Forces and potentials from energy bounds for ¹Σ⁺, ³Σ⁺ and ³Π in NC¹¹⁺ at R = 0.3 bohr

Two electrons move in the continuum around fixed nuclei: N and C are a distance R apart, where R = 0.3. In atomic units Ĥ = h₁ + h₂ + 1/r₁₂, with h = −∇²/2 − 7/r_N − 6/r_C. Energies omit the nuclear repulsion, 42/0.3 = 140. The point group is C∞v, of whose rotations about the z axis only multiples of 45° are used to sort the states. In each of the sectors ¹Σ⁺ (totally symmetric), ³Σ⁺ and ³Π (transforming like x), the levels are E₀ ≤ E₁ ≤ …, with each multiplet counted once. What does an enclosure of E₀ prove about the exact state?

Bounds are rounded outwards (lower ones and ρ down, upper ones up), and the factor 2λ + 2c − s is rounded up. Relative widths come from the printed numbers.

Certified lower bounds on the levels of h include −47.456 (1σ), −27.913 (2σ), −18.229 (1π), −15.403 (3σ), −10.758 (4σ), −9.570 (2π) and −8.522 (3π). Their sums bound the levels of Ĥ, as the repulsion is positive. Bazley's projection, 1/r₁₂ ≥ (Q r₁₂ Q)⁻¹ with Q spanned by the pairs of 21 orbitals, restores part of it:

sector | some low configurations without repulsion | Bazley's E₀ ≥ | Bazley's E₁ ≥
¹Σ⁺ | (1σ)² −94.912, 1σ 2σ −75.369, 1σ 3σ −62.859 | −90.915 | −71.488
³Σ⁺ | 1σ 2σ −75.369, 1σ 3σ −62.859, 1σ 4σ −58.214 | −72.825 | −61.188
³Π | 1σ 1π −65.685, 1σ 2π −57.026, 1σ 3π −55.978 | −63.551 | −55.678

A normalized ψ of K correlated Gaussians has λ = ⟨Ĥ⟩ and r = (Ĥ − λ)ψ. Even with half its kinetic energy, h is certified to stay above −72. So with T the electrons' kinetic energy and any s > 0, Ĥ + c ≥ (T + s)/2 for c = 144 + s/2. Given ρ ≤ E₁ and μ ≥ ⟨r|(Ĥ + c)⁻¹|r⟩, the weighted Temple inequality bounds λ − E₀ by ε = μ(ρ + c)/(ρ − λ). Where Bazley's bound on E₀ is closer, ε is the distance to that. The part χ of ψ orthogonal to the exact state lies above ρ and has ⟨χ|Ĥ − E₀|χ⟩ ≤ ε, so ‖χ‖² ≤ b = ε/(ρ − λ) and ⟨χ|T|χ⟩ ≤ τ = 2ε + (2λ + 2c − s)b. By hydrogen's inequality ⟨χ|1/r|χ⟩ ≤ ‖χ‖‖∇χ‖, its 1/r₁₂ is at most √(bτ), and its Σ1/r over both electrons twice that. For an operator A ≥ 0, √⟨A⟩ obeys the triangle inequality, so the exact mean lies between the two values (√⟨ψ|A|ψ⟩ ± √⟨χ|A|χ⟩)², once the larger is divided by 1 − b. Each step is rounded outwards, with μ covering the rounding of λ, and each ± has one more unit in its last digit for the rounding of the root before it.

¹Σ⁺ has ρ = −71.49, s = 20 and c = 154. Some smaller bases give:

K | λ | μ | ε | b | τ | √(T in ψ) ± √τ | exact T
32 | −90.5785 | 0.0147 | 0.0636 | 0.00334 | 0.485 | 7.141 ± 0.698 | [41, 62]
64 | −90.58368 | 0.00119 | 0.00515 | 0.000270 | 0.0392 | 7.142 ± 0.199 | [48.2, 54.0]
128 | −90.584081 | 7.36×10⁻⁵ | 0.000319 | 1.68×10⁻⁵ | 0.00244 | 7.1423 ± 0.0495 | [50.3, 51.8]

At K = 256 (37 s), λ = −90.5841025 and μ = 1.18×10⁻⁵. Rounding up, ε = 0.0000510, b = 0.0000510/19.0941025 = 2.68×10⁻⁶, τ = 2·0.0000510 + 106.84·2.68×10⁻⁶ = 0.000389 and √(bτ) = 3.23×10⁻⁵.

A | mean in ψ | its root ± √(bound in χ) | exact mean | relative width
T | 51.01235 | 7.1423 ± 0.0199 | [50.72, 51.30] | 1.1%
1/r₁₂ | 4.211694 | 2.05224 ± 0.00570 | [4.188, 4.236] | 1.1%
Σ1/r_N | 12.291276 | 3.50589 ± 0.00805 | [12.23, 12.35] | 0.98%
Σ1/r_C | 9.961536 | 3.15619 ± 0.00805 | [9.91, 10.02] | 1.1%

³Σ⁺ has ρ = −61.19, s = 50 and c = 169. Some smaller bases give:

K | λ | μ | ε | b | τ | √(T in ψ) ± √τ | exact T
32 | −72.754 | 0.0221 | 0.071 | 0.00614 | 1.02 | 7.65 ± 1.02 | [43, 76]
64 | −72.7629 | 0.00206 | 0.0192 | 0.00166 | 0.275 | 7.649 ± 0.526 | [50, 67]
128 | −72.76371 | 0.000169 | 0.00158 | 0.000137 | 0.0227 | 7.649 ± 0.152 | [56.2, 60.9]

At K = 256 (39 s), λ = −72.763772 and μ = 2.38×10⁻⁵. Rounding up, ε = 0.000222, b = 0.000222/11.573772 = 1.92×10⁻⁵, τ = 2·0.000222 + 142.48·1.92×10⁻⁵ = 0.00318 and √(bτ) = 0.000248.

A | mean in ψ | its root ± √(bound in χ) | exact mean | relative width
T | 58.50750 | 7.6490 ± 0.0565 | [57.6, 59.4] | 3.1%
1/r₁₂ | 2.57182 | 1.6037 ± 0.0159 | [2.52, 2.63] | 4.3%
Σ1/r_N | 10.63774 | 3.2616 ± 0.0224 | [10.49, 10.79] | 2.8%
Σ1/r_C | 9.89649 | 3.1459 ± 0.0224 | [9.75, 10.04] | 2.9%

³Π has ρ = −55.68, s = 50 and c = 169 (its Gaussians also reach ³Φ, which Bazley's bound puts above −54.356). Some smaller bases give:

K | λ | μ | ε | b | τ | √(T in ψ) ± √τ | exact T
32 | −63.487 | 0.00909 | 0.064 | 0.00820 | 1.45 | 6.30 ± 1.22 | [25, 58]
64 | −63.4906 | 0.00137 | 0.0199 | 0.00255 | 0.451 | 6.296 ± 0.673 | [31, 49]
128 | −63.49106 | 0.000306 | 0.00444 | 0.000569 | 0.101 | 6.296 ± 0.319 | [35.7, 43.8]

At K = 256 (39 s), λ = −63.49116 and μ = 7.50×10⁻⁵. Rounding up, ε = 0.00109, b = 0.00109/7.81116 = 0.000140, τ = 2·0.00109 + 161.02·0.000140 = 0.0248 and √(bτ) = 0.00187.

A | mean in ψ | its root ± √(bound in χ) | exact mean | relative width
T | 39.6374 | 6.296 ± 0.159 | [37.6, 41.7] | 10%
1/r₁₂ | 2.14731 | 1.4654 ± 0.0434 | [2.02, 2.28] | 12%
Σ1/r_N | 8.71854 | 2.9527 ± 0.0613 | [8.36, 9.09] | 8.4%
Σ1/r_C | 7.37436 | 2.7156 ± 0.0613 | [7.04, 7.72] | 9.2%

The total energy E is E₀ ∈ [λ − ε, λ] plus the centres' own 140. The virial theorem gives the force on a uniform stretch, −R dE/dR = E + ⟨T⟩:

state | E | E + ⟨T⟩ | dE/dR | the frame tends to
¹Σ⁺ | [49.4158, 49.4159] | [100.1358, 100.7159] | [−335.8, −333.7] | expand
³Σ⁺ | [67.2360, 67.2363] | [124.8360, 126.6363] | [−422.2, −416.1] | expand
³Π | [76.5077, 76.5089] | [114.1077, 118.2089] | [−395, −380] | expand

The exact means are ordered (with overlapping ones in braces) as follows.
T: ³Π < ¹Σ⁺ < ³Σ⁺
1/r₁₂: ³Π < ³Σ⁺ < ¹Σ⁺
Σ1/r_N: ³Π < ³Σ⁺ < ¹Σ⁺
Σ1/r_C: ³Π < {³Σ⁺, ¹Σ⁺}